Squares of spin sums for a Heisenberg magnet on a wheel with six spokes

Site i has spin sᵢ and spin vector Sᵢ (ħ = 1). Enclose the lowest eigenvalue E₀ of
  (a) H = 2S₁·S₂ + 2S₁·S₆ + 2S₁·S₇ + S₂·S₃ + S₂·S₇ + 3S₃·S₄ + 2S₃·S₇ + 3S₄·S₅ + 2S₄·S₇ + S₅·S₆ + 2S₅·S₇ + S₆·S₇, with spin 5/2 on sites 1, 2, 3, 4, 5 and 6; 2 on site 7
  (b) H = S₁·S₂ + S₁·S₆ + S₁·S₇ + S₂·S₃ + S₂·S₇ + S₃·S₄ + S₃·S₇ + S₄·S₅ + S₄·S₇ + S₅·S₆ + S₅·S₇ + S₆·S₇, with all spins 1

Bounds are rounded outwards (lower ones down, upper ones up). Percentages come from the rounded numbers as printed, and those for product states are rounded up.

(a) Each Sᵢ² is a number, so any diagonal may be added to the matrix of couplings. The diagonal (6, 2, 6, 4, 6, 2, 2) makes it positive semidefinite:
  2H + 6S₁² + 2S₂² + 6S₃² + 4S₄² + 6S₅² + 2S₆² + 2S₇² = (1/2)(2S₁ + 2S₂ + S₃ + S₇)² + (1/2)(2S₁ + S₅ + 2S₆ + S₇)² + (1/2)(2S₁ − S₃ − S₅)² + (1/4)(3S₃ + 4S₄ + 3S₅ + 2S₇)² + (11/4)(S₃ − S₅)².
So E₀ ≥ −[6·(35/4) + 2·(35/4) + 6·(35/4) + 4·(35/4) + 6·(35/4) + 2·(35/4) + 2·6]/2 = −479/4 = −119.75. Not every square can vanish:
  (2S₁ + 2S₂ + S₃ + S₇)² ≥ 3/4. With A = S₁ + S₂ and B = S₃ + S₇ it equals 2(A + B)² + 2A² − B², which is least when A + B, A and B have the spins 1/2, 0 and 1/2.
  (2S₁ + S₅ + 2S₆ + S₇)² ≥ 3/4. With A = S₁ + S₆ and B = S₅ + S₇ it equals 2(A + B)² + 2A² − B², which is least when the spins are 1/2, 0 and 1/2.
  (2S₁ − S₃ − S₅)² ≥ 15. With A = S₁ and B = S₃ + S₅ it equals −2(A + B)² + 6A² + 3B², which is least when the spins are 13/2, 5/2 and 4.
  (S₃ − S₅)² ≥ 5. With A = S₃ and B = S₅ it equals −(A + B)² + 2A² + 2B², which is least when the spins are 5, 5/2 and 5/2.
This adds [(1/2)·(3/4) + (1/2)·(3/4) + (1/2)·15 + (11/4)·5]/2, and E₀ ≥ −435/4 = −108.75.

For an upper bound, take coherent spins in a plane, with sites 1 to 7 at 0°, 180°, 0°, 180°, 0°, 180°, 180°. Each bond gives its coupling times sᵢsⱼ times a cosine. Leaving out any zeros, ⟨H⟩ = (25/2)·(−1) + (25/2)·(−1) + 10·(−1) + (25/4)·(−1) + 5 + (75/4)·(−1) + 10·(−1) + (75/4)·(−1) + 10 + (25/4)·(−1) + 10·(−1) + 5 = −85. For classical vectors of lengths sᵢ the same identity gives H ≥ −341/4, so no product state is more than 0.3% deeper.

To do better, take the state with
  S₁ + S₃ + S₅ (spin 15/2) and S₂ + S₄ + S₆ + S₇ (spin 19/2) coupled to spin 2 up, with scalar product −315/4 and ⟨S₁ᶻ⟩ = ⟨S₃ᶻ⟩ = ⟨S₅ᶻ⟩ = −5/3, ⟨S₂ᶻ⟩ = ⟨S₄ᶻ⟩ = ⟨S₆ᶻ⟩ = 35/19, ⟨S₇ᶻ⟩ = 28/19
In a group of sites at its largest spin p, Sᵢ acts as sᵢ/p times the group's spin, and an inner bond gives sᵢsⱼ. The moments follow from a rule: if spins p and q are coupled to total spin S with Sᶻ = S, the first has the mean z component [S(S+1) + p(p+1) − q(q+1)]/(2S + 2). This gives ⟨H⟩ = 2·(−525/76) + 2·(−525/76) + 2·(−105/19) − 525/76 + 5 + 3·(−525/76) + 2·(−105/19) + 3·(−525/76) + 2·5 − 525/76 + 2·(−105/19) + 5 = −1825/19 ≤ −96.0526.

Hence −108.75 ≤ E₀ ≤ −96.0526, a gap of 13% of the trial energy's depth below the spectrum's mean (at 0).

(b) The diagonal (2, 2, 2, 2, 2, 2, 3/2) makes the couplings positive semidefinite:
  2H + 2S₁² + 2S₂² + 2S₃² + 2S₄² + 2S₅² + 2S₆² + (3/2)S₇² = (1/2)(2S₁ + S₂ + S₆ + S₇)² + (1/2)(S₂ + 2S₃ + S₄ + S₇)² + (1/4)(2S₂ − S₄ − S₆)² + (1/2)(S₄ + 2S₅ + S₆ + S₇)² + (3/4)(S₄ − S₆)².
So E₀ ≥ −[2·2 + 2·2 + 2·2 + 2·2 + 2·2 + 2·2 + (3/2)·2]/2 = −27/2 = −13.5. Also
  (2S₁ + S₂ + S₆ + S₇)² ≥ 2. With A = S₁ and B = S₂ + S₆ + S₇ it equals 2(A + B)² + 2A² − B², which is least when the spins are 0, 1 and 1.
  (S₂ + 2S₃ + S₄ + S₇)² ≥ 2. With A = S₂ + S₄ + S₇ and B = S₃ it equals 2(A + B)² − A² + 2B², which is least when the spins are 0, 1 and 1.
  (2S₂ − S₄ − S₆)² ≥ 6. With A = S₂ and B = S₄ + S₆ it equals −2(A + B)² + 6A² + 3B², which is least when the spins are 2, 1 and 1.
  (S₄ + 2S₅ + S₆ + S₇)² ≥ 2. With A = S₄ + S₆ + S₇ and B = S₅ it equals 2(A + B)² − A² + 2B², which is least when the spins are 0, 1 and 1.
  (S₄ − S₆)² ≥ 2. With A = S₄ and B = S₆ it equals −(A + B)² + 2A² + 2B², which is least when the spins are 2, 1 and 1.
This adds [(1/2)·2 + (1/2)·2 + (1/4)·6 + (1/2)·2 + (3/4)·2]/2, and E₀ ≥ −21/2 = −10.5.

For an upper bound, take coherent spins in a plane, with sites 1 to 7 at 0°, 210°, 0°, 210°, 0°, 210°, 90°. Then ⟨H⟩ = −√3/2 − √3/2 − √3/2 − 1/2 − √3/2 − √3/2 − 1/2 − √3/2 − 1/2 = −3/2 − 3√3 ≤ −6.6961. For classical vectors the same identity gives H ≥ −27/4, so no product state is more than 0.9% deeper.

To do better, take the state with
  S₁ + S₃ + S₅ + S₇ (spin 4) and S₂ + S₄ + S₆ (spin 3) coupled to spin 1 up, with scalar product −15 and ⟨S₁ᶻ⟩ = ⟨S₃ᶻ⟩ = ⟨S₅ᶻ⟩ = ⟨S₇ᶻ⟩ = 5/8, ⟨S₂ᶻ⟩ = ⟨S₄ᶻ⟩ = ⟨S₆ᶻ⟩ = −1/2
This gives ⟨H⟩ = −5/4 − 5/4 + 1 − 5/4 − 5/4 − 5/4 + 1 − 5/4 − 5/4 − 5/4 + 1 − 5/4 = −33/4 = −8.25.

Hence −10.5 ≤ E₀ ≤ −8.25, a gap of 27% of the trial energy's depth below the spectrum's mean (at 0). Numerically (uncertified) E₀ ≈ −9.8968, so the upper bound has 73% of the slack.